Contact forces on a line: energy bounds for ABCD with masses 1 : 1 : 6 : 6

Particles on a continuous line, at zero total momentum, have H = Σpᵢ²/2mᵢ − Σgᵢⱼ δ(xᵢ − xⱼ), with ħ = 1, masses m_A = 1, m_B = 1, m_C = 6 and m_D = 6, and couplings g_AB = 2, g_AC = 1, g_AD = 0, g_BC = 0, g_BD = 4 and g_CD = 3. Bound the bottom E of the spectrum of ABCD, and test its stability.

Bounds given as decimals are rounded outwards (lower ones down, upper ones up), and decimal values of ε down. Percentages come from the printed numbers.

Pairs. If the kinetic energy is shared out as Σaᵢⱼpᵢⱼ², with pᵢⱼ conjugate to xᵢ − xⱼ, each attractive pair contributes at least −g²/4a. With μ the reduced mass, the naive a = 1/(6μ) drops the pairs' overall motion, and Hall and Post's a = (mᵢ + mⱼ)/(2μΣm) does not. Their optimized version also mixes spectators' momenta into each pᵢⱼ (particles are numbered alphabetically). Percentages are gaps to the best upper bound, relative to its size.
The attractive pairs AB, AC, BD and CD get a = (1/3, 7/36, 7/36, 1/18) and E ≥ −3 − 9/7 − 144/7 − 81/2 = −915/14 (180%), or a = (1/7, 7/24, 7/24, 1/7) and E ≥ −7 − 6/7 − 96/7 − 63/4 = −1045/28 (60%). With p₁₂ = (p₁ − p₂)/2 − (361/1348)p₃ − (371/1348)p₄, p₁₃ = (p₁ − p₃)/2 − (232/571)p₂ − (537/1142)p₄, p₂₄ = (p₂ − p₄)/2 − (52/199)p₁ − (177/398)p₃ and p₃₄ = (p₃ − p₄)/2 − (1/66)p₁ − (1/6)p₂, the shares can be a = (0.49482, 0.22726, 0.53826, 0.16478), rounded down, and E ≥ −24.21 (3.6%).

Orderings. Cut space into the orderings of the particles, and split each contact's g into shares y and y′ for the two orderings that meet there. In one ordering, give the particles numbers u that step up by y from left to right. Completing the squares |∂ᵢΨ + 2mᵢuᵢΨ|², with Σmu shifted to 0, absorbs those shares and leaves the energy ε = −2[Σmu² − (Σmu)²/Σm], so E ≥ min ε. One choice is y = g/2. Another is Barta's, 2mᵢuᵢ = −∂ᵢ ln ψ for ψ = exp(−Σκᵢⱼ|xᵢ − xⱼ|) with κ = μg, and then ε is ψ's local energy. Mirror images are counted together.
Here κ = 1 (AB), 6/7 (AC), 0 (AD), 0 (BC), 24/7 (BD) and 9 (CD).
ordering | ε for y = g/2 | 2mu from ψ | its ε
ABCD | −139/7 | −13/7, −17/7, −57/7, 87/7 | −323/14
ABDC | −355/7 | −13/7, −17/7, −39/7, 69/7 | −215/14
ACBD | −829/28 | −13/7, −57/7, −17/7, 87/7 | −323/14
ACDB | −220/7 | −13/7, −57/7, 39/7, 31/7 | −275/14
ADBC | −28 | −13/7, −87/7, 31/7, 69/7 | −65/2
ADCB | −63/4 | −13/7, −87/7, 69/7, 31/7 | −65/2
BACD | −25 | −31/7, 1/7, −57/7, 87/7 | −395/14
BADC | −139/7 | −31/7, 1/7, −39/7, 69/7 | −41/2
BCAD | −7/4 | −31/7, −69/7, 13/7, 87/7 | −65/2
BDAC | −76/7 | −31/7, −39/7, 1/7, 69/7 | −41/2
CABD | −535/7 | −69/7, −1/7, −17/7, 87/7 | −335/14
CBAD | −7 | −69/7, −31/7, 13/7, 87/7 | −65/2
Halving is limited by CABD, where u = (0, 1/2, 3/2, 7/2) and E ≥ −2[76 − 23²/14] = −535/7 (227%). Barta's choice is limited by ADBC, and gives E ≥ −65/2 (39%).

Best shares. Maximizing min ε, with y + y′ ≥ g at each contact, is a convex problem, whose solution is rounded here. The last column compares its multipliers with the orderings' probabilities in the best one-term trial state, each rounded so that they add up to 1.
ordering | y | ε | probability
ABCD | 0.03, 0.69, 1.62 | −23.62 | 0.124 / 0.142
ABDC | −0.32, 1.35, 1.38 | −23.65 | 0.133 / 0.171
ACBD | 0.42, −0.69, 2.37 | −23.68 | 0.065 / 0.065
ACDB | 0.22, 1.38, 1.63 | −23.57 | 0.184 / 0.180
ADBC | 0.02, 2.65, −1.04 | −23.58 | 0.069 / 0.061
ADCB | −0.04, 1.62, 1.04 | −23.62 | 0.171 / 0.142
BACD | 1.97, −0.55, 1.56 | −23.55 | 0.080 / 0.069
BADC | 2.32, −0.57, 1.44 | −23.71 | 0.085 / 0.083
BCAD | 1.15, 1.55, 0.04 | −23.68 | 0.027 / 0.025
BDAC | 1.95, 0.57, 0.78 | −23.68 | 0.036 / 0.038
CABD | 0.58, −0.75, 2.05 | −23.63 | 0.014 / 0.013
CBAD | −1.15, 2.75, −0.02 | −23.64 | 0.012 / 0.011
So E ≥ −23.71, and with six decimals in y, E ≥ −23.62 (1.0%, 0.1 s).

Upper bounds. The state exp(−Σ c × gap between neighbours) is continuous if each rate c depends only on the two groups that the gap separates, and an ordering then has weight Π1/c, as does its mirror image.
Barta's ψ has c = 13/7 (A|BCD), 31/7 (B|ACD), 69/7 (C|ABD), 87/7 (D|ABC), 30/7 (AB|CD), 10 (AC|BD) and 100/7 (AD|BC), and the weighted mean of its ε gives E ≤ −23.01. Rates (2.1, 4.3, 10, 12, 5, 11, 14) give −23.14, and a sum of six such terms gives −23.38 (3.1 s).

Result. The same method bounds the fragments, whose energies are the break-up thresholds. For the whole cluster, −23.62 ≤ E ≤ −23.38. The thresholds obey E(BCD) ≥ −20.70, E(CD) + E(AB) ≥ −14.50, E(ACD) ≥ −13.97 and E(ABD) ≥ −8.42, and the rest are no lower than the last, so ABCD is stable by at least 2.6.